Lowest level of an octomino with repulsive, free and hard walls

· · A ·
B C D ·
E F G H

In the union of these 8 unit squares, a particle has the energy ∫|∇ψ|² + ∮αψ², so that ∂ψ/∂n + αψ = 0 on the boundary. Here α = ∞ (hard, ψ = 0) along the right of AD; α = 0 (free, or Neumann) along the left of BE, the top of A and the right of H; and α = 1 on every other wall. Bound the lowest eigenvalue λ, in the continuum. How does λ respond to a change of one wall?

Bounds are rounded outwards (lower ones down, upper ones up). Gaps come from the printed bounds.

Along a straight run of squares, the energy per unit probability is at least the lowest level of an interval with the same length and end coefficients.

direction | runs | length | α at the ends | level ≥
along x | A | 1 | 1, ∞ | 4.115
along x | BCD | 3 | 0, ∞ | 0.274
along x | EFGH | 4 | 0, 0 | 0
along y | ADG | 3 | 0, 1 | 0.157
along y | BE, CF | 2 | 1, 1 | 0.740
along y | H | 1 | 1, 1 | 1.707

No square's two runs are cheaper than G's, so slicing gives λ ≥ 0.157.

From above, try a piecewise bilinear ψ with these corner values:

 ·  ·  0  0  ·
13 11  5  0  ·
20 17 10  0  1
13 11  7  3  0

Summed over A to H, ∫|∇ψ|² = (100 + 292 + 436 + 400 + 292 + 312 + 330 + 28)/6 = 365 and ∫ψ² = (100 + 8518 + 4378 + 700 + 8518 + 4710 + 1056 + 46)/36 = 1557/2. The integral of ψ² is 476 where α = 1. So λ ≤ 1682/1557 ≤ 1.081.

Hersch's method gives each shared edge its own number p, and adds p∫ψ² over that edge to the energy on one side and −p∫ψ² on the other, which changes nothing in total. Each square then separates into intervals with these Robin coefficients at their ends (α at walls), and λ is at least the lowest square's level. The table gives each interval's two coefficients and its ground state, with rounded constants and coordinates measured within the square, and adds up the exact levels, each rounded down.

square | x ends: ground state | y ends: ground state | level ≥
A | (1, ∞): sin(2.03(1−x)) | (−1.67, 0): cosh(1.77(1−y)) | 4.115 − 3.133 = 0.982
B | (0, 0.24): cos(0.471x) | (0, 1): cos(0.860y) | 0.221 + 0.740 = 0.961
C | (−0.24, 0.76): cos(0.536x + 0.42) | (−0.04, 1): cos(0.830y + 0.048) | 0.286 + 0.688 = 0.974
D | (−0.76, ∞): sin(0.828(1−x)) | (−0.48, 1.67): sin(0.526(1−y) + 0.31) | 0.686 + 0.276 = 0.962
E | (0, 0.24): cos(0.471x) | (1, 0): cos(0.860(1−y)) | 0.221 + 0.740 = 0.961
F | (−0.24, 0.57): cos(0.417x + 0.52) | (1, 0.04): cos(0.889y − 0.84) | 0.173 + 0.790 = 0.963
G | (−0.57, 0.6): sinh(0.556(1−x) + 1.6) | (1, 0.48): cos(1.13y − 0.73) | −0.309 + 1.271 = 0.962
H | (−0.6, 0): cosh(0.861(1−x)) | (1, 1): cos(1.31y − 0.65) | −0.742 + 1.707 = 0.965

Hence λ ≥ 0.961, set by B and E. Subdividing tightens this. Each row below uses the optimal p on its grid for the lower bound, and Rayleigh–Ritz with piecewise biquadratic functions for the upper one. Graded parts grow as 1:3:5:… from both ends.

parts per side | numbers p | functions | lower | upper | gap/upper | time
1 | 9 | 42 | 0.964 | 0.999 | 3.5% | 8 ms
2 equal | 50 | 148 | 0.973 | 0.995 | 2.2% | 10 ms
4 graded | 228 | 552 | 0.9814 | 0.9903 | 0.90% | 30 ms
8 graded | 968 | 2128 | 0.9852 | 0.9889 | 0.37% | 90 ms
16 graded | 3984 | 8352 | 0.9868 | 0.9883 | 0.15% | 0.5 s

With a single wall changed, the same two methods give these enclosures of λ, for seven of the eight walls.

wall | α | lower | upper
right of AD | ∞ → 0 | 0.6950 | 0.6954
right of H | 0 → ∞ | 0.9948 | 0.9963
left of BE | 0 → ∞ | 1.646 | 1.659
top of A | 0 → ∞ | 0.9885 | 0.9907
top of H | 1 → 0 | 0.9698 | 0.9746
bottom of EFGH | 1 → 0 | 0.4950 | 0.4987
top of BC | 1 → 0 | 0.5893 | 0.5907